Raising a lower bound a few operators at a time: 6 electrons in 5 orbitals of fulminic acid with its C–N–O angle at 120°

Fulminic acid (CHNO, SMILES C#[N+][O-]), with its C–N–O angle set to 120°. Bond lengths in Å: C–N 1.15; N–O 1.18; C–H 1.04. We keep 6 electrons in 5 atom-centred combinations of RHF/6-31G* orbitals, and freeze the other 16. They are 1 = sp(C→H), 2 = s(H), 3 = p(C), 4 = p(N), 5 = p(O).

Let a_p and b_p remove an up and a down electron from orbital p, and E_pq = a_p†a_q + b_p†b_q. Then H = Σ h_pq E_pq + ½ Σ (pq|rs) (E_pq E_rs − δ_qr E_ps) is defined by these rounded integrals, with h_pq = h_qp and (pq|rs) = (qp|rs) = (rs|pq). Any others are set to zero. That can drop small repulsion integrals. With that and the rounding, this H is only a model of the active space. Energies are in millihartree.
h11 = −2666, h22 = −1931, h33 = −2411, h44 = −2305, h55 = −2116, h12 = −465, h34 = −173, h35 = −5, h45 = −163
(11|11) = 852, (11|22) = 527, (11|33) = 624, (11|44) = 331, (11|55) = 223, (22|22) = 842, (22|33) = 386, (22|44) = 227, (22|55) = 171, (33|33) = 615, (33|44) = 382, (33|55) = 246, (44|44) = 789, (44|55) = 399, (55|55) = 795
(12|12) = 13, (13|13) = 81, (14|14) = 3, (23|23) = 5, (34|34) = 7, (45|45) = 6
(11|34) = −13, (11|35) = 8, (11|45) = −5, (22|12) = 13, (22|34) = −9, (22|35) = 2, (22|45) = −2, (33|12) = −11, (33|34) = 2, (33|35) = 6, (33|45) = −5, (44|12) = −5, (44|34) = −8, (44|45) = −12, (55|12) = −2, (55|34) = −5, (55|35) = 8, (55|45) = −2
(13|14) = −11, (13|23) = 3

E₀ is the lowest energy of this finite-basis H for N↑ = 3 up and N↓ = 3 down electrons. Write u_p = a_p†a_p and d_p = b_p†b_p for the occupations. ⟨H⟩ is linear in the moments, the expectation values of normal-ordered products, which make up the reduced density matrices (RDMs). As H is real, we can take the state to be real, so that a product and its adjoint have the same moment. We also average every state over exchanging up and down, so that ⟨d1⟩ = ⟨u1⟩ and so on. Minimizing ⟨H⟩ over all values of the moments that meet a chosen set of necessary conditions is a semidefinite program, and gives a lower bound (the variational 2-RDM method, or bootstrap).

The N-representability conditions that we impose are:
- Sum rules: ⟨(N↑ − 3)X⟩ = ⟨(N↓ − 3)X⟩ = 0, where X is 1, a_p†a_q or b_p†b_q.
- Box bounds: a product of occupations has a moment between 0 and 1, and any other moment is within ±0.5.
- ⟨A†A⟩ ≥ 0 for each single operator A that is a product of one or two creators or annihilators.
- The square O†O has ⟨O†O⟩ ≥ 0 for every real combination O of the operators in a chosen basis, so that their moment matrix ⟨A†B⟩ is positive semidefinite. It has a block for each way of changing N↑ and N↓, up to exchanging them: a†a (with b†b and 1), a†b, aa, ba, a†a†, a†b†, a and a†. Complete blocks give the P (pair), Q (hole pair) and G (particle–hole) conditions.

This H is small enough to diagonalize, so we do that first. To make a trial state, we take the main kets of the exact lowest state, and optimize and round their amplitudes. This trial state, which we don't normalize, gives an upper bound. In its kets, pq creates the singlet pair a_p†b_q† + a_q†b_p†, and pp creates a_p†b_p†.
ψ = 50|11 34 55⟩ + 46|11 33 55⟩ + 45|12 34 55⟩ + 43|12 33 55⟩ + 33|11 33 45⟩ − 32|11 35 44⟩ + 32|12 33 45⟩ − 30|12 35 44⟩ + 29|22 33 55⟩ + 28|22 34 55⟩ + 27|11 44 55⟩ + 22|12 44 55⟩ + 22|22 33 45⟩ − 19|22 35 44⟩ + 13|22 44 55⟩ + 11|11 33 44⟩ + 11|12 33 44⟩ + 8|22 33 44⟩ + 3|13 24 55⟩ − 2|13 25 44⟩
Its energy is U ≈ −9517.800, and its correlation energy, counted from the determinant of its most occupied natural orbitals, is 41. The orbitals hold 1.22, 0.78, 1.34, 1.05 and 1.61 electrons. By the gap we mean U minus the lower bound, and by a gain or loss a rise or fall of the lower bound. We also solve with complete blocks beforehand, and use that bound and E₀ to judge our progress and decide when to stop.

We start from an empty basis, and add 36 operators by a quick search that, after each solve, takes the candidate with the highest estimated gain per operator. That gives this basis:
Block a†a: u4, a4†a5, a5†a4, u5, d1, d3, b4†b3, d4, b5†b3, b5†b4
Block aa: a3a1, a3a2
Block ba: b1a1, b2a1, b3a1, b2a2, b3a2, b3a3
Block a†b†: all but a1†b5†, a2†b4†, a2†b5†, a3†b2†, a3†b5†, a4†b1†, a4†b2†, a4†b5†, a5†b1†, a5†b2† and a5†b5†
Block a†: all but a5†
The bound is then −9640.6.

At each step we look for single operators or small groups that would rule out the current minimizer, and shortlist them, mainly by cheap estimates that use ψ. We try each candidate by solving again, and keep the one that raises the bound most per operator. Those that we show or work through are picked afterwards: the winner, and a sample that favours large gains and violations. Choices are made before rounding, and ties or very near ties are broken arbitrarily. Gains, losses and computed bounds follow from the rounded gaps, so a very small gain or loss shows as zero. Moments, matrix entries, weights and other diagnostics are each rounded from unrounded values, so they can disagree in the last digits, or show as zero when small. Numbers are computed in floating point unless they are called proved. Proved bounds are rounded outwards, and the windows between them come from the printed numbers, as do percentages. By the minimizer we mean the optimal moments, taken near their analytic centre if they aren't unique.

The dual solution is a certificate: it writes ⟨H⟩ as the bound plus nonnegative terms, such as weighted squares. A term's slack is its value in ψ, so the slacks add up to the gap and show where the bound, or ψ, falls short. In a tight certificate, an operator's square can therefore have a large weight only if the operator nearly annihilates ψ. A certificate's split into squares isn't unique, so squares that we quote in different places can come from different splits. If a square averages to −v at the minimizer, forcing it up to zero should raise the bound by about kv²/2, where k is its stiffness. A new operator often gains more than that, since it allows other squares too. One extra solve gives the stiffness of every square: 1/k = gᵀ(∇²Φ)⁻¹g, where g is the gradient of that average with respect to the independent moments, and Φ = −μ Σ log det is the interior-point solver's barrier, summed over the blocks and scalar inequalities, at the central path's point with μ = gap/200. These estimates can be a poor guide, so we leave them out at steps where box bounds account for much of the gap.

Step 1. The gap is 122.8. We try 30 candidates, and show 7.
Terms with most slack, taking at most one from each block: the square of a3†b1† + 0.84 a1†b3† − 0.21 a1†b4† + 0.1 a2†b3† with weight 104 has 22; the square of d3 − 0.76 u5 + 0.62 b4†b3 − 0.52 u4 + … with weight 564 has 22; 24(0.5 + ⟨d1a3†a5⟩) has 9.
(a) The minimizer has ⟨d3a3†a4⟩ = 0.36 (0.28 in ψ; coefficient 8 in ⟨H⟩, counting every term with this moment), ⟨u1u3⟩ = 0.26 (0.41 in ψ), ⟨u3d4⟩ = 0.44 (0.39 in ψ), ⟨u1⟩ = 0.59, ⟨u3⟩ = 0.67, ⟨u4⟩ = 0.550, ⟨u1d4⟩ = 0.36, ⟨u3u4⟩ = 0.22 and ⟨d1a3†a4⟩ = 0.21. For O = a3†a4 + 0.9 u4 − 0.8 d3 − 0.5 d1,
⟨O†O⟩ = [⟨u4⟩ − ⟨u3u4⟩] + 0.81⟨u4⟩ + 0.64⟨u3⟩ + 0.25⟨u1⟩ − 1.6⟨d3a3†a4⟩ − ⟨d1a3†a4⟩ − 1.44⟨u3d4⟩ − 0.9⟨u1d4⟩ + 0.8⟨u1u3⟩ = 1.352 (diagonal) − 1.536 (cross terms) = −0.184, against 0.13 in ψ.
Adding a3†a4 would give the enlarged matrix the lowest eigenvalue −0.10, whose eigenvector's square has stiffness 1400, which suggests a gain of 7.0. It gains 28.3.
(b) The minimizer has ⟨a2†b3†b2a3⟩ = −0.5 (0.01 in ψ; coefficient 10 in ⟨H⟩), ⟨u1d3⟩ = 0.37, ⟨u2d3⟩ = 0.31, ⟨d3a1†a2⟩ = 0.34 and ⟨a1†b3†b2a3⟩ = 0.15. For O = b3a2 + 0.9 b2a3 − 0.7 b3a1,
⟨O†O⟩ = 1.81⟨u2d3⟩ + 0.49⟨u1d3⟩ + 1.8⟨a2†b3†b2a3⟩ − 1.4⟨d3a1†a2⟩ − 1.26⟨a1†b3†b2a3⟩ = 0.56 + 0.18 − 0.90 − 0.48 − 0.19 = −0.83, against 0.25 in ψ.
Adding b2a3 would give eigenvalue −0.36 and stiffness 270, so we expect 17. It gains 6.4.
Gains from other candidates: b1†b2 → 10.8; b3†b4 → 21.0; a3†b1 and a5†b1 → 7.6; a1†b5† → 5.6; a2†b5† → 6.6.
We keep a3†a4, which moves an electron from p(N) to p(C).

Step 2. The gap is 94.5. We try 29 candidates.
Slack in each block or other part of the certificate, leaving out any that rounds to zero: box bounds 23, single operators 12, a†a 24, aa 2, ba 4, a†b† 30.
The off-diagonal moments that lower the minimizer's energy most, relative to ψ, are ⟨a1†b3†b1a3⟩ = −0.12 (−0.01 in ψ; coefficient 162 in ⟨H⟩), ⟨d1a3†a5⟩ = −0.5 (−0.14 in ψ; coefficient 32 in ⟨H⟩) and ⟨a1†b3†b1a4⟩ = 0.16 (0.00 in ψ; coefficient −44 in ⟨H⟩).
As a check, we then solve for each operator not yet in block a†a, with these gains: the constant → 0.9; u1 → 25.5; a1†a2 → 3.7; a1†a3 → 0.0; a1†a4 → 0.0; a1†a5 → 0.0; a2†a1 → 3.1; u2 → 23.0; a2†a3 → 0.0; a2†a4 → 0.0; a2†a5 → 0.0; a3†a1 → 0.0; a3†a2 → 0.0; u3 → 1.9; a3†a5 → 9.1; a4†a1 → 0.0; a4†a2 → 0.0; a4†a3 → 2.0; a5†a1 → 0.0; a5†a2 → 0.0; a5†a3 → 7.9; b1†b2 → 9.0; b1†b3 → 0.0; b1†b4 → 0.0; b1†b5 → 0.0; b2†b1 → 4.3; d2 → 1.0; b2†b3 → 0.0; b2†b4 → 0.0; b2†b5 → 0.0; b3†b1 → 0.0; b3†b2 → 0.0; b3†b4 → 6.8; b3†b5 → 11.1; b4†b1 → 0.0; b4†b2 → 0.0; b4†b5 → 6.8; b5†b1 → 0.0; b5†b2 → 0.0; d5 → 0.9.
The best of these is also the best of our candidates. We keep u1, which counts the up electrons in sp(C→H).

Step 3. The gap is 69.0. We try 31 candidates, and show 9.
Slack by part: box bounds 14, single operators 4, a†a 17, ba 4, a†b† 30.
Off the diagonal, the energy is lowered most by ⟨a1†b3†b1a3⟩ = −0.13 (−0.01 in ψ; coefficient 162 in ⟨H⟩), ⟨a1†a2⟩ = 0.487 (0.482 in ψ; coefficient −1860 in ⟨H⟩), ⟨a1†b3†b1a4⟩ = 0.15 (0.00 in ψ; coefficient −44 in ⟨H⟩) and ⟨a2†b3†b2a3⟩ = −0.5 (0.01 in ψ; coefficient 10 in ⟨H⟩).
The minimizer has ⟨u4a1†a2⟩ = 0.5 (0.25 in ψ; coefficient −20 in ⟨H⟩), ⟨d4a1†a2⟩ = 0.5 (0.25 in ψ; coefficient −20 in ⟨H⟩), ⟨u1⟩ = 0.59, ⟨u4⟩ = 0.53, ⟨u1u2⟩ = 0, ⟨u1u4⟩ = 0.35, ⟨u1d4⟩ = 0.30 and ⟨u4d4⟩ = 0.23. For O = b2†b1 − 0.8 d4 − 0.7 u4 + 0.7 d1,
⟨O†O⟩ = [⟨u1⟩ − ⟨u1u2⟩] + 1.13⟨u4⟩ + 0.49⟨u1⟩ − 1.6⟨u4a1†a2⟩ − 1.4⟨d4a1†a2⟩ + 1.12⟨u4d4⟩ − 1.12⟨u1u4⟩ − 0.98⟨u1d4⟩ = 1.48 (diagonal) − 1.93 (cross terms) = −0.45, against 0.33 in ψ.
Adding b2†b1 would give eigenvalue −0.31 and stiffness 16, so we expect 0.8. It gains 4.1.
Other candidates:
add | lowest eigenvector of the enlarged matrix | eigenvalue −v | eigenvector's square in ψ | k | kv²/2 | gain
a1†a2 | 0.7 a1†a2 − 0.4 d4 − 0.3 u4 − 0.3 u1 + … | −0.41 | 0.084 | 11 | 0.9 | 6.9
u2 | 0.4 u2 − 0.4 b5†b3 − 0.4 a5†a4 + 0.4 u1 + … | −0.018 | 0.015 | 1400 | 0.2 | 0.5
a3†a1, a3†a2, b3†b2 | 0.7 b3†b2 + 0.7 a3†a2 − 0.3 a3†a1 | −0.49 | 0.084 | 290 | 35 | 6.2
a3†a2, b3†b1, b3†b2 | 0.7 a3†a2 + 0.7 b3†b2 − 0.3 b3†b1 | −0.49 | 0.084 | 290 | 35 | 6.2
b1a3 | 0.7 b3a2 − 0.6 b3a1 − 0.4 b1a3 | −0.088 | 0.059 | 5100 | 20 | 17.1
b2a3 | 0.7 b3a2 + 0.6 b2a3 − 0.4 b3a1 | −0.38 | 0.12 | 420 | 30 | 6.3
a1†a5†, a2†a5† | 0.7 a2†a5† + 0.7 a1†a5† | −0.25 | 0.004 | 420 | 13 | 2.9
a2†b5† | 0.7 a2†b3† − 0.6 a2†b5† − 0.2 a1†b4† + 0.2 a1†b3† + … | −0.14 | 0.016 | 15 | 0.1 | 0.8
We keep b1a3, which takes a pair from sp(C→H) and p(C).

In tables, O combines the new operators, and perhaps some already in the basis, so that its square has a negative average at the minimizer.

Step 4. The gap is 51.9. We try 30 candidates, and show 10.
The minimizer has ⟨d4a1†a2⟩ = 0.5 (0.25 in ψ; coefficient −20 in ⟨H⟩), ⟨u4a1†a2⟩ = 0.5 (0.25 in ψ; coefficient −20 in ⟨H⟩), ⟨u1⟩ = 0.60, ⟨u2⟩ = 0.41, ⟨u4⟩ = 0.52, ⟨u1u2⟩ = 0.02, ⟨a1†b2†b1a2⟩ = 0.28 and ⟨a1†b1†b2a2⟩ = 0.18. For O = u4 − 0.6 b1†b2 − 0.5 b2†b1 − 0.4 a1†a2,
⟨O†O⟩ = ⟨u4⟩ + 0.52[⟨u2⟩ − ⟨u1u2⟩] + 0.25[⟨u1⟩ − ⟨u1u2⟩] − 2.2⟨d4a1†a2⟩ − 0.8⟨u4a1†a2⟩ + 0.48⟨a1†b2†b1a2⟩ + 0.4⟨a1†b1†b2a2⟩ = 0.87 (diagonal) − 1.29 (cross terms) = −0.42, against 0.34 in ψ.
Adding a1†a2, b1†b2 and b2†b1 gains 8.6, and separately they gain 5.7, 7.6 and 4.5.
Other candidates:
add | O | ⟨O†O⟩ | in ψ | gain
a1†a2 | a1†a2 − 0.7 d4 − 0.6 u4 + 0.5 b4†b3 | −0.56 | 0.29 | 5.7
b1†b2 | b1†b2 − 0.7 d4 − 0.6 u4 + 0.5 b4†b3 | −0.56 | 0.30 | 7.6
b3†b4 | a3†a4 − 0.9 b3†b4 − 0.8 d4 + 0.6 u4 + 0.2 b4†b3 | −0.029 | 0.021 | 1.1
a5†b1, a5†b2 | a5†b1 − a5†b2 | −0.53 | 0.005 | 3.1
b4a1 | b3a1 − 0.9 b3a2 − 0.4 b4a1 | −0.035 | 0.036 | 1.8
b2a3 | b3a2 + b2a3 | −0.42 | 0.57 | 5.5
b3a4 | b2a2 − 0.7 b2a1 − 0.5 b3a4 | −0.13 | 0.10 | 3.9
b4a5 | b2a2 − 0.7 b2a1 − 0.5 b4a5 | −0.14 | 0.11 | 1.7
a1†a5†, a2†a5† | a1†a5† + a2†a5† | −0.54 | 0.007 | 3.2
We keep b1†b2, which moves an electron from s(H) to sp(C→H). The operator b1†b2 − 0.8 d1 takes an electron from the antibonding combination of s(H) and sp(C→H), φ2 − 0.8φ1 (where φ_p is orbital p), which holds only 0.007 down electrons. So its square averages to only 0.010 in ψ, against 0.39 for b1†b2 alone. The new certificate has b1†b2 in the square of b1†b2 − 0.94 d1 + 0.4 u5 − 0.34 d3 + …, with weight 70, and its cross terms with b1†b2 supply −48 of the coefficient −56 of ⟨u3a1†a2⟩ in ⟨H⟩.

Step 5. The gap is 44.3. We try 29 candidates, and show 8.
Terms with most slack: the square of u5 + 0.61 a4†a5 − 0.47 d3 − 0.43 a5†a4 + … with weight 361 has 8; 10(0.5 + ⟨a2†b3†b2a3⟩) has 5.
(a) The minimizer has ⟨a2†b3†b2a3⟩ = −0.5 (0.01 in ψ; coefficient 10 in ⟨H⟩), ⟨u2⟩ = 0.41 and ⟨u2u3⟩ = 0.28. For O = a3†a2 + b3†b2,
⟨O†O⟩ = 2[⟨u2⟩ − ⟨u2u3⟩] + 2⟨a2†b3†b2a3⟩ = 0.26 − 1.00 = −0.74, against 0.28 in ψ.
Adding a3†a2 and b3†b2 would give eigenvalue −0.38 and stiffness 340, so we expect 25. They gain 3.7, though neither helps alone.
(b) The minimizer has ⟨u1d3⟩ = 0.39, ⟨u2d3⟩ = 0.29, ⟨d3a1†a2⟩ = 0.33 and ⟨a1†b3†b2a3⟩ = 0.03. For O = b3a2 + 0.9 b2a3 − 0.5 b3a1,
⟨O†O⟩ = 1.81⟨u2d3⟩ + 0.25⟨u1d3⟩ + 1.8⟨a2†b3†b2a3⟩ − ⟨d3a1†a2⟩ − 0.9⟨a1†b3†b2a3⟩ = 0.52 + 0.10 − 0.90 − 0.33 − 0.03 = −0.64, against 0.29 in ψ.
Adding b2a3 would give eigenvalue −0.38 and stiffness 630, so we expect 45, except that a gain can't exceed the gap. It gains 5.6.
Gains from other candidates: u3 → 2.6; d5 → 1.0; a1†b1, a2†b2 and a3†b3 → 4.5; b3a4 and b4a4 → 4.2; b4a5 → 1.6; a3†b2† → 4.8.
We keep b2a3, which takes a pair from s(H) and p(C). The operator b2a3 − 0.8 b1a3 takes an electron from the antibonding combination of s(H) and sp(C→H), φ2 − 0.8φ1, which holds only 0.007 down electrons. So its square averages to only 0.0074 in ψ, against 0.27 for b2a3 alone. The new certificate has b2a3 in the square of b2a3 − 0.87 b1a3 − 0.15 b3a1 + 0.03 b3a2, with weight 149, and its cross terms with b2a3 supply all of the coefficient 10 of ⟨a2†b3†b2a3⟩ in ⟨H⟩.

Step 6. The gap is 38.7. We try 31 candidates, and show 12.
(a) The minimizer has ⟨a2†b2†b4a4⟩ = −0.19 (0.00 in ψ; coefficient 0 in ⟨H⟩), ⟨a1†b2†b4a4⟩ = 0.18 (0.00 in ψ; coefficient 0 in ⟨H⟩), ⟨u1d2⟩ = 0.28, ⟨u2d2⟩ = 0.11, ⟨u4d4⟩ = 0.21 and ⟨d2a1†a2⟩ = 0.18. For O = b2a2 + 0.8 b4a4 − 0.7 b2a1,
⟨O†O⟩ = ⟨u2d2⟩ + 0.64⟨u4d4⟩ + 0.49⟨u1d2⟩ + 1.6⟨a2†b2†b4a4⟩ − 1.4⟨d2a1†a2⟩ − 1.12⟨a1†b2†b4a4⟩ = 0.11 + 0.13 + 0.14 − 0.30 − 0.25 − 0.20 = −0.37, against 0.15 in ψ.
Adding b4a4 would give eigenvalue −0.20 and stiffness 290, so we expect 5.8. It gains 3.3.
(b) The minimizer has ⟨a2†b2†b4a3⟩ = 0.15 (0.00 in ψ; coefficient 0 in ⟨H⟩), ⟨a1†b2†b4a3⟩ = −0.14 (0.00 in ψ; coefficient 0 in ⟨H⟩) and ⟨u3d4⟩ = 0.39. For O = b2a2 − 0.7 b2a1 − 0.5 b4a3,
⟨O†O⟩ = ⟨u2d2⟩ + 0.49⟨u1d2⟩ + 0.25⟨u3d4⟩ − 1.4⟨d2a1†a2⟩ − ⟨a2†b2†b4a3⟩ + 0.7⟨a1†b2†b4a3⟩ = 0.110 + 0.137 + 0.098 − 0.252 − 0.150 − 0.098 = −0.155, against 0.10 in ψ.
Adding b4a3 would give eigenvalue −0.14 and stiffness 430, so we expect 4.2. It gains 4.1.
Gains from other candidates: a1†a4 and b1†b4 → 1.7; b2†b1 → 0.7; b4†b5 → 1.1; b4a3 and b4a4 → 4.2; b3a4 → 4.1; b3a4 and b4a4 → 4.2; b4a4 and b5a4 → 3.4; a2†b4† → 0.6; a3†b2† → 0.4; a4†b1† → 1.9.
We keep b4a3, which takes a pair from p(C) and p(N).

Step 7. The gap is 34.6. We try 30 candidates, and show 8.
(a) The minimizer has ⟨u5d5⟩ = 0.56 (0.62 in ψ) and ⟨a4†b4†b5a5⟩ = 0.00 (0.05 in ψ; coefficient 12 in ⟨H⟩). For A = a5†b5†, B = a5†b3† and C = a4†b4†,
⟨A†A⟩ = 1 − 2⟨u5⟩ + ⟨u5d5⟩ = 0
⟨A†B⟩ = −⟨a3†a5⟩ + ⟨d5a3†a5⟩ = 0.069, ⟨B†B⟩ = 1 − ⟨u3⟩ − ⟨u5⟩ + ⟨u3d5⟩ = 0.10
⟨A†C⟩ = ⟨a4†b4†b5a5⟩ = 0.00, ⟨B†C⟩ = ⟨a3†b5†b4a4⟩ = 0.12, ⟨C†C⟩ = 1 − 2⟨u4⟩ + ⟨u4d4⟩ = 0.15
So O = A − 0.8B + 0.5C has ⟨O†O⟩ = −0.10, against 0.008 in ψ.
Adding a5†b5† would give eigenvalue −0.076 and stiffness 12, so we expect less than 0.1. It gains 4.1.
(b) The minimizer has ⟨a1†b4†b1a4⟩ = −0.5 (0.01 in ψ; coefficient 6 in ⟨H⟩), ⟨u1⟩ = 0.60, ⟨u4⟩ = 0.53, ⟨u1d1⟩ = 0.31 and ⟨u4d4⟩ = 0.21. For O = a1†b1 − a4†b4,
⟨O†O⟩ = [⟨u1⟩ − ⟨u1d1⟩] + [⟨u4⟩ − ⟨u4d4⟩] + 2⟨a1†b4†b1a4⟩ = 0.29 + 0.32 − 1.00 = −0.39, against 0.58 in ψ.
Adding a1†b1 and a4†b4 would give eigenvalue −0.20 and stiffness 220, so we expect 4.4. They gain 1.2.
(c) The minimizer has ⟨a1†b3†b5a2⟩ = 0 (−0.11 in ψ; coefficient 0 in ⟨H⟩), ⟨d1a3†a5⟩ = −0.191 (−0.14 in ψ; coefficient 32 in ⟨H⟩), ⟨u2⟩ = 0.401, ⟨u3⟩ = 0.69, ⟨u1u2⟩ = 0.000, ⟨u3u5⟩ = 0.47 and ⟨a1†a2⟩ = 0.470. For O = a1†a2 − 0.9 u1 − 0.7 b5†b3,
⟨O†O⟩ = [⟨u2⟩ − ⟨u1u2⟩] + 0.81⟨u1⟩ + 0.49[⟨u3⟩ − ⟨u3u5⟩] − 1.8⟨a1†a2⟩ − 1.4⟨a1†b3†b5a2⟩ + 1.26⟨d1a3†a5⟩ = 0.401 + 0.486 + 0.108 − 0.846 + 0.000 − 0.241 = −0.092, against 0.080 in ψ.
Adding a1†a2 would give eigenvalue −0.19 and stiffness 2.6, so we expect less than 0.1. It gains 0.1. The new minimizer satisfies this square mainly by moving ⟨a1†b3†b5a2⟩ from 0 to −0.13.
Gains from other candidates: u2 → 0.6; a3†a5 → 1.3; a5†a3 → 0.8; b4a1 and b1a4 → 3.0; a4†b1† → 1.9.
We keep a5†b5†, which puts a pair into p(O). To see why a5†b5† and a5†b4† go together, note that a5†b5†|12 33 44⟩ = −a5†b4†|12 33 45⟩. These kets have amplitudes 11 and 32 in ψ, so they cancel in a5†b5† + 0.34 a5†b4†. Its square averages to 0.00001 in ψ, against 0.012 for a5†b5† alone. The new certificate has a5†b5† in the square of a5†b5† + 0.25 a5†b4† − 0.19 a5†b3† − 0.14 a4†b3† + …, with weight 338, and its cross terms with a5†b5† supply −170 of the coefficient −652 of ⟨a4†a5⟩ in ⟨H⟩.

Step 8. The gap is 30.5. We try 30 candidates, and show 10.
Terms with most slack: the square of u5 + 0.54 a4†a5 − 0.47 d3 − 0.4 d4 + … with weight 337 has 7; the square of a2†b3† + 0.93 a1†b3† + 0.47 a3†b1† − 0.46 a1†b4† with weight 102 has 3.1.
Off the diagonal, the energy is lowered most by ⟨a1†b3†b1a4⟩ = 0.09 (0.00 in ψ; coefficient −44 in ⟨H⟩), ⟨a1†b4†b1a4⟩ = −0.5 (0.01 in ψ; coefficient 6 in ⟨H⟩), ⟨a1†b3†b1a3⟩ = −0.028 (−0.010 in ψ; coefficient 162 in ⟨H⟩) and ⟨a1†b1†b3a3⟩ = −0.012 (0.000 in ψ; coefficient 162 in ⟨H⟩).
add | eigenvector | −v | in ψ | k | kv²/2 | gain
a1†a2 | 0.6 a1†a2 + 0.4 a3†a4 − 0.4 u1 − 0.3 d4 + … | −0.20 | 0.056 | 2.3 | <0.1 | 0.2
a1†a3, a1†a4, b1†b4 | 0.7 a1†a4 + 0.7 b1†b4 − 0.3 a1†a3 | −0.33 | 0.16 | 240 | 13 | 2.3
a2†a1 | 0.5 b5†b4 − 0.5 a2†a1 − 0.4 u1 − 0.3 a5†a4 + … | −0.11 | 0.020 | 9.4 | 0.1 | 2.7
u2 | 0.4 b5†b3 − 0.4 u2 − 0.4 u1 + 0.4 u4 + … | −0.019 | 0.020 | 11000 | 2.0 | 2.7
d5 | 0.5 d5 − 0.4 a4†a5 − 0.3 b5†b4 − 0.3 a5†a4 + … | −0.028 | 0.025 | 4900 | 1.9 | 4.6
a1†b1, a4†b4 | 0.7 a1†b1 − 0.7 a4†b4 | −0.19 | 0.29 | 240 | 4.3 | 1.1
b4a1, b1a4, b2a4 | 0.6 b1a4 + 0.6 b4a1 − 0.3 b1a3 − 0.3 b2a4 + … | −0.38 | 0.10 | 7.3 | 0.5 | 3.3
b4a4 | 0.6 b2a1 − 0.5 b1a1 − 0.4 b4a4 + 0.4 b4a3 + … | −0.018 | 0.025 | 340 | 0.1 | 0.4
b3a5 | 0.7 b2a1 − 0.5 b2a2 − 0.4 b1a1 − 0.1 b3a5 + … | −0.011 | 0.011 | 820 | <0.1 | 0.1
a4†b1† | 0.7 a1†b4† + 0.7 a4†b1† − 0.2 a2†b3† + 0.07 a3†b1† | −0.32 | 0.12 | 11 | 0.6 | 1.9
We keep d5, which counts the down electrons in p(O). Note that d5|12 34 55⟩ = u5|12 34 55⟩. So this ket of ψ is annihilated by d5 − u5. Its square averages to 0.37 in ψ, against 0.80 for d5 alone. The new certificate has d5 in the square of u5 − 0.79 d4 + 0.74 a4†a5 − 0.56 d5 + …, with weight 121.

Step 9. The gap is 25.90. We try 30 candidates, and show 8.
Slack by part: box bounds 3.0, single operators 0.2, a†a 11.1, ba 4.5, a†b† 7.1.
add | eigenvector | −v | in ψ | k | kv²/2 | gain
a1†a2 | 0.6 a1†a2 + 0.4 a3†a4 − 0.3 u1 − 0.3 b5†b3 + … | −0.20 | 0.041 | 1.9 | 0.04 | 0.00
a1†a3, a1†a4, b1†b4 | 0.7 a1†a4 + 0.7 b1†b4 − 0.3 a1†a3 | −0.32 | 0.16 | 260 | 13 | 2.24
a2†a1 | 0.5 a2†a1 + 0.4 a5†a4 − 0.4 b5†b4 + 0.4 u1 + … | −0.10 | 0.021 | 4.7 | 0.02 | 2.76
u2 | 0.5 u2 − 0.4 d4 − 0.4 d5 + 0.4 u1 + … | −0.022 | 0.014 | 8700 | 2.1 | 2.81
b2†b1 | 0.5 b2†b1 − 0.4 a5†a4 + 0.3 a3†a4 + 0.3 b5†b4 + … | −0.18 | 0.040 | 3.0 | 0.05 | 2.49
b3†b5 | 0.6 b1†b2 − 0.5 b3†b5 − 0.4 d1 + 0.3 d5 + … | −0.080 | 0.019 | 2.8 | 0.01 | 0.92
b4a1, b1a4 | 0.6 b4a1 + 0.6 b1a4 − 0.3 b3a1 − 0.3 b1a3 + … | −0.32 | 0.16 | 97 | 5.0 | 2.92
a4†b1† | 0.7 a1†b4† + 0.7 a4†b1† − 0.2 a2†b3† + 0.1 a3†b1† + … | −0.34 | 0.11 | 10 | 0.58 | 2.06
We keep u2, which counts the up electrons in s(H). The new certificate has u2 in the square of u2 + 0.77 u1 + 0.75 b1†b2 − 0.71 d4 + …, with weight 244.

Step 10. The gap is 23.09. We try 30 candidates, and show 11.
(a) The minimizer has ⟨a1†a5†a4a2⟩ = 0 (0.14 in ψ; coefficient 0 in ⟨H⟩) and ⟨a1†a4†a3a2⟩ = 0 (0.19 in ψ; coefficient 0 in ⟨H⟩). For A = b5†b4, B = d5, C = b4†b3 and D = b2†b1,
⟨A†A⟩ = ⟨u4⟩ − ⟨u4u5⟩ = 0.20
⟨A†B⟩ = ⟨a4†a5⟩ = 0.294, ⟨B†B⟩ = ⟨u5⟩ = 0.80
⟨A†C⟩ = 0, ⟨B†C⟩ = ⟨u5a3†a4⟩ = 0.379, ⟨C†C⟩ = ⟨u3⟩ − ⟨u3u4⟩ = 0.47
⟨A†D⟩ = ⟨a1†a5†a4a2⟩ = 0, ⟨B†D⟩ = ⟨u5a1†a2⟩ = 0.41, ⟨C†D⟩ = ⟨a1†a4†a3a2⟩ = 0, ⟨D†D⟩ = ⟨u1⟩ − ⟨u1u2⟩ = 0.60
So O = A − 0.9B + 0.6C + 0.5D has ⟨O†O⟩ = −0.14, against 0.14 in ψ.
Adding b2†b1 would give eigenvalue −0.18 and stiffness 2.7, so we expect 0.04. It gains 4.99.
(b) The minimizer has ⟨a1†b3†b1a4⟩ = 0.07 (0.00 in ψ; coefficient −44 in ⟨H⟩) and ⟨u1d3⟩ = 0.384 (0.398 in ψ). For A = a3†b1†, B = a3†b2† and C = a1†b4†,
⟨A†A⟩ = 1 − ⟨u1⟩ − ⟨u3⟩ + ⟨u1d3⟩ = 0.110
⟨A†B⟩ = −⟨a1†a2⟩ + ⟨d3a1†a2⟩ = −0.152, ⟨B†B⟩ = 1 − ⟨u2⟩ − ⟨u3⟩ + ⟨u2d3⟩ = 0.214
⟨A†C⟩ = ⟨a1†b3†b1a4⟩ = 0.071, ⟨B†C⟩ = ⟨a1†b4†b2a3⟩ = 0, ⟨C†C⟩ = 1 − ⟨u1⟩ − ⟨u4⟩ + ⟨u1d4⟩ = 0.19
So O = A + 0.7B − 0.3C has ⟨O†O⟩ = −0.023, against 0.016 in ψ.
Adding a3†b2† would give eigenvalue −0.033 and stiffness 16, so we expect 0.01. It gains 0.51.
Gains from other candidates: a1†a2 → 0.37; a2†a1 → 4.67; d2 → 1.72; b3†b4 → 0.81; a1†b1 and a4†b4 → 1.22; b4a1 and b1a4 → 2.78; a2†a4† and a2†a5† → 1.16; a3†b5† → 0.20; a4†b1† → 2.19.
We keep b2†b1, which moves an electron from sp(C→H) to s(H).

Step 11. The gap is 18.10. We try 32 candidates, and show 13.
Terms with most slack: the square of a2†b3† + 0.82 a1†b3† − 0.57 a1†b4† + 0.51 a3†b1† with weight 85 has 3.3; 6.0(0.5 + ⟨a1†b4†b1a4⟩) has 3.0; the square of u2 + 0.8 u1 − 0.72 d1 − 0.56 d5 + … with weight 251 has 2.5.
(a) The minimizer has ⟨a1†b4†b1a4⟩ = −0.5 (0.01 in ψ; coefficient 6 in ⟨H⟩) and ⟨u1d4⟩ = 0.32. For O = b4a1 + b1a4,
⟨O†O⟩ = 2⟨u1d4⟩ + 2⟨a1†b4†b1a4⟩ = 0.64 − 1.00 = −0.36, against 0.66 in ψ.
Adding b4a1 and b1a4 would give eigenvalue −0.33 and stiffness 240, so we expect 13. They gain 3.41, and separately they gain 0.76 and 0.76.
(b) The minimizer has ⟨u1⟩ = 0.61 and ⟨u4⟩ = 0.53. For O = a1†b4† + a4†b1†,
⟨O†O⟩ = 2[1 − ⟨u1⟩ − ⟨u4⟩ + ⟨u1d4⟩] + 2⟨a1†b4†b1a4⟩ = 0.36 − 1.00 = −0.64, against 0.40 in ψ.
Adding a4†b1† would give eigenvalue −0.34 and stiffness 7.5, so we expect 0.43. It gains 2.06.
(c) The minimizer has ⟨a2†b3†b2a3⟩ = 0.08 (0.01 in ψ; coefficient 10 in ⟨H⟩) and ⟨a1†b3†b2a3⟩ = 0.030 (0.003 in ψ; coefficient 12 in ⟨H⟩). For A = a2†b3†, B = a3†b2†, C = a1†b3† and D = a3†b1†,
⟨A†A⟩ = 1 − ⟨u2⟩ − ⟨u3⟩ + ⟨u2d3⟩ = 0.22
⟨A†B⟩ = ⟨a2†b3†b2a3⟩ = 0.082, ⟨B†B⟩ = 1 − ⟨u2⟩ − ⟨u3⟩ + ⟨u2d3⟩ = 0.22
⟨A†C⟩ = −⟨a1†a2⟩ + ⟨d3a1†a2⟩ = −0.154, ⟨B†C⟩ = ⟨a1†b3†b2a3⟩ = 0.030, ⟨C†C⟩ = 1 − ⟨u1⟩ − ⟨u3⟩ + ⟨u1d3⟩ = 0.11
⟨A†D⟩ = ⟨a1†b3†b2a3⟩ = 0.030, ⟨B†D⟩ = −⟨a1†a2⟩ + ⟨d3a1†a2⟩ = −0.154, ⟨C†D⟩ = ⟨a1†b3†b1a3⟩ = −0.044, ⟨D†D⟩ = 1 − ⟨u1⟩ − ⟨u3⟩ + ⟨u1d3⟩ = 0.11
So O = A − B + 0.9C − 0.9D has ⟨O†O⟩ = −0.14, against 0.037 in ψ.
Adding a3†b2† would give eigenvalue −0.044 and stiffness 10, so we expect 0.01. It gains 0.52.
Gains from other candidates: a1†a4 and b1†b4 → 1.70; a2†a1 → 1.15; a3†a5 → 1.62; a5†a3 → 0.91; b3†b4 → 1.14; a1†b1 and a4†b4 → 1.26; a4a2 → 0.12; b4a1 → 0.76; b4a1, b1a4 and b1a5 → 3.41; b1a4 → 0.76.
We keep a4†b1†, which puts a pair into sp(C→H) and p(N). The operator a4†b1† + 1.2 a3†b1† puts an electron into the bonding combination of p(N) and p(C), φ4 + 1.2φ3, which already holds 0.98 up electrons. So its square averages to only 0.017 in ψ, against 0.19 for a4†b1† alone. The new certificate has a4†b1† in the square of a3†b1† + 0.95 a4†b1† − 0.26 a1†b3† + 0.11 a1†b4†, with weight 28, and its cross terms with a4†b1† supply all of the coefficient 6 of ⟨a1†b4†b1a4⟩ in ⟨H⟩.

Step 12. The gap is 16.04. We try 30 candidates.
Slack by part: a†a 5.3, ba 4.0, a†b† 6.7.
Off the diagonal, the energy is lowered most by ⟨a1†b3†b1a3⟩ = −0.044 (−0.010 in ψ; coefficient 162 in ⟨H⟩), ⟨a1†b3†b1a4⟩ = 0.09 (0.00 in ψ; coefficient −44 in ⟨H⟩) and ⟨a1†b1†b3a3⟩ = −0.013 (0.000 in ψ; coefficient 162 in ⟨H⟩).
As a check, we then solve for each operator not yet in block ba, with these gains: b4a1 → 3.88; b5a1 → 0.00; b1a2 → 0.34; b4a2 → 0.00; b5a2 → 0.00; b5a3 → 0.37; b1a4 → 3.88; b2a4 → 0.00; b3a4 → 0.02; b4a4 → 0.04; b5a4 → 0.00; b1a5 → 0.00; b2a5 → 0.00; b3a5 → 0.04; b4a5 → 0.00; b5a5 → 0.01.
The best of these is also the best of our candidates. We keep b4a1, which takes a pair from sp(C→H) and p(N). The new certificate has b4a1 in the square of b2a3 − 0.86 b1a3 − 0.14 b3a1 + 0.07 b4a1 + …, with weight 191, and its cross terms with b4a1 supply −23 of the coefficient −44 of ⟨a1†b3†b1a4⟩ in ⟨H⟩.

Step 13. The gap is 12.16. We try 30 candidates, and show 8.
Terms with most slack: the square of a1†b3† + 0.7 a2†b3† + 0.23 a3†b1† − 0.07 a4†b1† with weight 238 has 2.6; the square of u2 + 0.82 u1 − 0.69 d1 − 0.58 d5 + … with weight 297 has 2.5.
add | eigenvector | −v | in ψ | k | kv²/2 | gain
u3 | 0.5 b5†b3 + 0.4 b4†b3 + 0.3 u5 + 0.3 u3 + … | −0.0029 | 0.0018 | 72000 | 0.30 | 1.54
a3†a5 | 0.6 b1†b2 − 0.6 a3†a5 − 0.4 a4†a5 + 0.3 b2†b1 + … | −0.12 | 0.018 | 0.85 | 0.01 | 1.57
a5†a3 | 0.6 a5†a3 − 0.5 b1†b2 − 0.3 b2†b1 + 0.3 b5†b3 + … | −0.13 | 0.024 | 0.71 | 0.01 | 0.90
b3†b4 | 0.6 b3†b4 + 0.4 b2†b1 + 0.4 d1 − 0.3 d5 + … | −0.040 | 0.010 | 770 | 0.62 | 1.06
b4†b5 | 0.5 b2†b1 − 0.5 d5 − 0.5 b4†b5 + 0.3 b1†b2 + … | −0.044 | 0.013 | 190 | 0.18 | 0.90
a3†b1, a5†b1 | 0.8 a5†b1 − 0.6 a3†b1 | −0.030 | 0.010 | 1700 | 0.77 | 0.55
a5a1, a5a2 | 0.7 a5a2 − 0.5 a5a1 + 0.4 a3a2 − 0.3 a3a1 | −0.024 | 0.0037 | 960 | 0.28 | 0.27
a1†a3†, a1†a4†, a2†a4† | 0.8 a1†a4† + 0.4 a2†a4† + 0.4 a1†a3† | −0.045 | 0.0024 | 890 | 0.90 | 0.92
We keep a3†a5, which moves an electron from p(O) to p(C). The operator a3†a5 + 0.8 a4†a5 puts an electron into the bonding combination of p(C) and p(N), φ3 + 0.8φ4, which already holds 0.98 up electrons. So its square averages to only 0.028 in ψ, against 0.33 for a3†a5 alone. The new certificate has a3†a5 in the square of a3†a4 − 0.83 a4†a5 − 0.82 d3 − 0.75 a3†a5 + …, with weight 99, and its cross terms with a3†a5 supply −149 of the coefficient −652 of ⟨a4†a5⟩ in ⟨H⟩.

Step 14. The gap is 10.59. We try 30 candidates, and show 6.
Off the diagonal, the energy is lowered most by ⟨a1†b3†b1a3⟩ = −0.034 (−0.010 in ψ; coefficient 162 in ⟨H⟩), ⟨a1†b1†b3a3⟩ = −0.014 (0.000 in ψ; coefficient 162 in ⟨H⟩) and ⟨a1†b3†b1a4⟩ = 0.029 (0.003 in ψ; coefficient −44 in ⟨H⟩).
add | eigenvector | −v | in ψ | k | kv²/2 | gain
a4†a3 | 0.6 b1†b2 − 0.4 a4†a3 − 0.3 a4†a5 + 0.3 b2†b1 + … | −0.019 | 0.011 | 1100 | 0.20 | 0.34
d2 | 0.5 d2 + 0.3 b1†b2 − 0.3 a3†a4 − 0.3 d4 + … | −0.0037 | 0.0013 | 45000 | 0.31 | 1.07
b3†b4 | 0.6 b3†b4 + 0.4 b2†b1 + 0.3 d1 + 0.3 b1†b2 + … | −0.032 | 0.0092 | 680 | 0.35 | 1.19
b5a3 | 0.6 b2a1 − 0.5 b1a1 − 0.4 b3a3 − 0.3 b5a3 + … | −0.025 | 0.0058 | 440 | 0.14 | 0.42
a3†b2† | 0.5 a2†b3† + 0.5 a3†b2† − 0.4 a1†b4† − 0.4 a4†b1† + … | −0.029 | 0.011 | 800 | 0.34 | 0.28
a3†b5† | 0.6 a5†b3† + 0.6 a3†b5† + 0.2 a3†b4† + 0.2 a4†b3† + … | −0.069 | 0.0064 | 0.60 | <0.01 | 0.25
We keep b3†b4, which moves an electron from p(N) to p(C). The operator b3†b4 − 1.3 b5†b4 puts an electron into the combination of orbitals φ3 − 1.3φ5, which already holds 0.98 down electrons. So its square averages to only 0.048 in ψ, against 0.33 for b3†b4 alone. The new certificate has b3†b4 in the square of b5†b4 − 0.66 u5 − 0.62 a4†a5 − 0.48 b3†b4 + …, with weight 177.

Step 15. The gap is 9.40. We try 29 candidates, and show 10.
Slack by part: single operators 0.1, a†a 2.6, ba 2.2, a†b† 4.5.
add | eigenvector | −v | in ψ | k | kv²/2 | gain
1 | 0.4 d1 − 0.4 b5†b3 + 0.3 d4 − 0.5 + … | −0.00070 | 0.0011 | 260000 | 0.06 | 0.87
u3 | 0.5 u5 − 0.4 d1 + 0.4 b5†b3 + 0.3 u3 + … | −0.00088 | 0.0012 | 150000 | 0.06 | 0.87
a5†a3 | 0.6 b5†b3 + 0.6 a5†a3 + 0.4 b4†b3 − 0.2 a4†a5 + … | −0.051 | 0.015 | 0.71 | <0.01 | 0.15
d2 | 0.5 d2 − 0.4 b2†b1 + 0.3 b5†b3 + 0.3 u5 + … | −0.0019 | 0.0017 | 72000 | 0.13 | 0.87
b1a2 | 0.5 b1a1 + 0.5 b2a2 − 0.5 b2a1 − 0.5 b1a2 + … | −0.0010 | 0.0010 | 570000 | 0.29 | 0.38
b5a4 | 0.8 b2a1 − 0.5 b1a1 − 0.4 b2a2 − 0.05 b5a4 + … | −0.00046 | 0.0015 | 6000 | <0.01 | 0.01
a3†b2† | 0.5 a2†b3† + 0.5 a3†b2† − 0.4 a1†b4† − 0.4 a4†b1† + … | −0.024 | 0.011 | 790 | 0.23 | 0.19
a3†b5† | 0.6 a5†b3† + 0.6 a3†b5† + 0.2 a3†b4† + 0.2 a4†b3† + … | −0.069 | 0.0041 | 0.53 | <0.01 | 0.02
a4†b2† | 0.5 a4†b2† + 0.5 a4†b1† − 0.5 a2†b3† − 0.4 a1†b3† + … | −0.035 | 0.0053 | 0.84 | <0.01 | 0.10
a4†b5† | 0.7 a5†b3† − 0.5 a4†b4† − 0.4 a4†b5† + 0.3 a3†b4† + … | −0.00064 | 0.00082 | 31000 | 0.01 | 0.05
We keep the constant.

Steps 16 and 17, showing only what we keep:
step | gap | add | O | ⟨O†O⟩ | in ψ | gain
16 | 8.53 | b3†b5 | a3†a5 − 0.8 b5†b4 + 0.7 a4†a5 + 0.6 d3 + 0.6 b3†b5 | −0.048 | 0.050 | 0.39
17 | 8.14 | a1†b1, a2†b1, a4†b3 | a1†b1 + 0.9 a2†b1 + 0.2 a4†b3 | −0.0089 | 0.0093 | 1.44

With 19 operators added, the bound is −9524.50 and the gap is 6.70. We stop here to keep the program small.

To judge what completing one block would gain, we can add up kv²/2 over the negative eigenvectors that it would have at the last minimizer:
block | lowest eigenvalue | Σ kv²/2 | gain
a†a | −0.094 | 0.17 | 2.08
a†b | −0.10 | 0.26 | 1.97
aa | −0.0019 | 0.01 | 0.02
ba | −0.11 | 0.58 | 0.66
a†a† | −0.0042 | 0.14 | 0.29
a†b† | −0.036 | 0.02 | 0.07
Completing every block, which gives all of P, Q and G, would leave a gap of 1.923. Adding the T1 and T2 conditions as well, ⟨O†O + OO†⟩ ≥ 0 for every cubic O, would leave 0.451.

To see which of the first 16 choices still matter, we take each out of the final basis in turn:
operators | gain when added | loss if removed now
a3†a4 | 28.3 | 0.96
u1 | 25.5 | 2.48
b1a3 | 17.1 | 18.00
b1†b2 | 7.6 | 8.19
b2a3 | 5.6 | 10.33
b4a3 | 4.1 | 3.40
a5†b5† | 4.1 | 9.85
d5 | 4.6 | 2.31
u2 | 2.81 | 2.45
b2†b1 | 4.99 | 6.00
a4†b1† | 2.06 | 3.50
b4a1 | 3.88 | 5.28
a3†a5 | 1.57 | 1.13
b3†b4 | 1.19 | 0.83
1 | 0.87 | 0.84
b3†b5 | 0.39 | 0.40

Call an orbital full if it holds over 1.5 electrons in ψ, empty if under 0.5, and otherwise half-full. This is what the bound loses when a whole class of operators is taken out of the basis, leaving aside the constant and any linear operators:
takes electrons from | puts them into | operators | loss
half-full | half-full | 14 | 182.0
full | half-full | 3 | 3.42
half-full | full | 3 | 18.30
full | full | 2 | 12.26
half-full, half-full | – | 12 | 48.6
– | half-full, half-full | 13 | 160.8
– | full, half-full | 2 | 5.72
– | full, full | 1 | 9.85

The sum-of-squares certificate for the conditions that we chose, rounded to rational numbers and verified in exact arithmetic, proves E₀ ≥ −9524.50. These are some of its main squares:
weight | operator | slack
811 | d1 + 0.69 d3 + 0.63 d4 − 1.12 + … | 0.5
688 | a1†b1† + 0.31 a1†b2† + 0.31 a2†b1† + 0.09 a3†b3† + … | 0.8
469 | d4 + 0.78 d5 − 0.37 u1 − 0.84 + … | 0.2
333 | a1†b1 + 0.92 a2†b1 + 0.1 a4†b3 | 0.9
199 | u1 + 0.97 u2 − 0.49 a3†a4 − 0.66 + … | 0.4
185 | b2a1 − 0.82 b1a1 − 0.17 b2a2 − 0.13 b3a3 + … | 0.7

With the trial state, we have proved −9524.50 ≤ E₀ ≤ −9517.80, a window of 6.70, or 16% of ψ's correlation energy. Our earlier diagonalization gave E₀ ≈ −9518.25, so the lower bound is off by 6.25 and the upper by 0.45.